A renormalized lower bound for the spin-½ XXZ chain with a field along x

Each site n ∈ ℤ has a spin Sₙ of length ½ (ħ = 1), and

H = Σₙ [SˣₙSˣₙ₊₁ + SʸₙSʸₙ₊₁ + 0.5 SᶻₙSᶻₙ₊₁ − 0.75 Sˣₙ].

Bound the ground-state energy per site, e, by consistent marginals that a matrix-product tensor compresses.

Bounds are rounded outwards (lower ones down, upper ones up). Gaps come from the printed numbers.

Turning every second spin by π about x makes the summand SˣₙSˣₙ₊₁ − SʸₙSʸₙ₊₁ − 0.5 SᶻₙSᶻₙ₊₁ − 0.75 Sˣₙ, and all below is in that frame. Take the matrix-product state with A(↑) = [[9, 0], [0, 1]] and A(↓) = [[2, 6], [−6, 3]]. On the entries 11, 12, 22 of a symmetric M, its transfer map M → ΣAMAᵀ is [[85, 24, 36], [−12, −21, 18], [36, −36, 10]], with leading eigenvalue 99.18. Contracting with the left and right fixed points [[0.705, 0.026], [0.026, 0.295]] and [[0.705, −0.026], [−0.026, 0.295]] (shown rounded) gives ⟨SˣₙSˣₙ₊₁⟩ = −0.09741, ⟨SʸₙSʸₙ₊₁⟩ = 0.14303, ⟨SᶻₙSᶻₙ₊₁⟩ = 0.12102 and ⟨Sˣₙ⟩ = 0.12607, so e ≤ −0.3955. Bond dimension χ = 48 gives e ≤ −0.41067. The best product state found has −0.32031, which puts the correlation energy at about 0.09036. Gaps to −0.41067, in brackets below, are fractions of that.

Minimizing the energy over density matrices of a window whose left and right marginals agree gives e ≥ −0.62501 on 2 sites (237%), −0.466 on 3 (61%), −0.436 on 4 (28%), −0.435 on 5 (27%), −0.422 on 6 (13%) and −0.4206 on 7 (11%), the last in 3 s.

Beyond six sites, keep only ω = (1⊗W⊗1)ρ(1⊗W⊗1)ᵀ, of side 4χ², where W sends the inner spins to the product of their matrices: ↑↑ → [[81, 0], [0, 1]], ↑↓ → [[18, 54], [−6, 3]], ↓↑ → [[18, 6], [−54, 3]], ↓↓ → [[−32, 30], [−30, −27]], and so on. If R and L multiply in one more spin's matrix on the right and on the left, the next length's ω′ ⪰ 0 has tr_right ω′ = (1⊗R)ω(1⊗R)ᵀ and tr_left ω′ = (L⊗1)ω(L⊗1)ᵀ. The state is also averaged over the rotation by π about x, which the six-site ρ must respect. The true state meets all these conditions whatever the tensor, so each entry below is a lower bound on e. A column ends when it stalls, closes the gap or reaches a preset length.

sites | side of ρ | the tensor above | a χ = 3 tensor with energy −0.4017 | a χ = 4 tensor with energy −0.4086
8 | 256 | −0.4182 (8.3%), 0.2 s | −0.4179 (8.0%), 0.5 s | −0.4178 (7.9%), 5 s
12 | 4096 | −0.4157 (5.6%), 0.2 s | −0.4142 (3.9%), 1 s | −0.4140 (3.7%), 13 s
16 | 65536 | −0.4154 (5.2%), 0.3 s | −0.4130 (2.6%), 3 s | −0.4125 (2.0%), 29 s
24 | 2²⁴ | −0.4154 (5.2%), 0.6 s | −0.4126 (2.1%), 5 s | −0.41162 (1.1%), 48 s
32 | 2³² | not run | −0.4125 (2.0%), 6 s | not run

Compression leaves a gap of 0.00095 at best in this table, 10 times smaller than the 0.00993 of seven full sites. A random χ = 2 tensor gives −0.421 (11%) on 12 sites. Altogether −0.41162 ≤ e ≤ −0.41067. The lower bound comes from the table's entry for 24 sites and χ = 4, and the upper from the state with χ = 48, by separate certificates that are not printed.

uncertified mean, in the turned frame | optimum on 24 sites, χ = 4 | a trial state of large χ
SˣₙSˣₙ₊₁ | −0.1131 | −0.1109
SʸₙSʸₙ₊₁ | 0.1619 | 0.1628
SᶻₙSᶻₙ₊₁ | 0.1213 | 0.1197
Sˣₙ | 0.1012 | 0.1029